Six spin-polarized electrons in a two-dimensional parabolic dot

N = 6 spin-polarized electrons have H = Σ½(pᵢ² + rᵢ²) + ΣV(rᵢⱼ) on ℝ², in oscillator units, with V = 4/r for each of 15 pair distances r. The ratio of the oscillator length to the effective Bohr radius is thus 4. E is the ground-state energy.

Bounds are rounded outwards (lower ones down, upper ones up), and the constants in the tangent and Onsager bounds in the safe direction. Gaps come from the printed numbers.

Filling shells gives 1 × 1 + 2 × 2 + 3 × 3 = 14 for V = 0, of which 13 is internal. Keeping fractions x of the internal kinetic energy and y of the trap leaves 13√(xy).

Tangent: convexity in r² gives 1/r ≥ 3/(2 × 3.2) − r²/(2 × 3.2³). Over 15 pairs that uses 6 × 4/3.2³ ≤ 0.73243 of the trap, so E ≥ 1 + 13√0.26757 + 90/3.2, at least 35.84.

Pairs: give them 0.5 of the kinetic energy and 0.88 of the trap, as 1p²/6 + 0.88r²/12 + 4/r each. Its levels are certified to be at least 2.2028 in odd states. So E ≥ 1 + 13√(0.5 × 0.12) + 15 × 2.2028 ≥ 37.22. Giving them everything, as Hall and Post do, yields 37.13.

Onsager: centre a countercharge 6 on the centre of mass, ρ = 0, with surface density ∝ √(4.35² − ρ²). In the plane its potential is at least 4.5π(1 − ρ²/37.845)/4.35, and its self-energy is 10.8π/4.35. Spreading each electron on a sphere of radius 4.35/√18 costs at most √18/4.35. As field energy is positive, ΣV + 0.68700 × ½Σρᵢ² ≥ 4 × (11.699 − 5.852) up to rounding, so E ≥ 1 + 13√0.31300 + 23.388, at least 31.66.

From above, take the closed-shell determinant at internal frequency Ω. By relative quanta q, with 1/r in units of √(πΩ/2):
q | pairs | ⟨1/r⟩ | product
1 | 21/2 | 1/2 | 5.250
3 | 9/2 | 3/8 | 1.688
The sum is 6.938, so the energy is 1 + 6.5(Ω + 1/Ω) + 34.782√Ω, and Ω = 0.45 gives E ≤ 41.71.

Relative to the shift 41.71 − 14, the gaps are 21% for the tangent, 16% for pairs and 36% for Onsager, so 37.22 ≤ E ≤ 41.71.

For other N:
N | free | tangent point | tangent bound | radius | Onsager | Ω | upper
3 | 5 | 2.65 | 10.17 | 3.95 | 7.71 | 0.53 | 11.31
5 | 11 | 3.05 | 26.10 | 4.25 | 22.25 | 0.48 | 30.10
7 | 18 | 3.35 | 47.20 | 4.55 | 43.00 | 0.44 | 55.54
12 | 40 | 3.95 | 119.59 | 5.25 | 119.47 | 0.39 | 144.99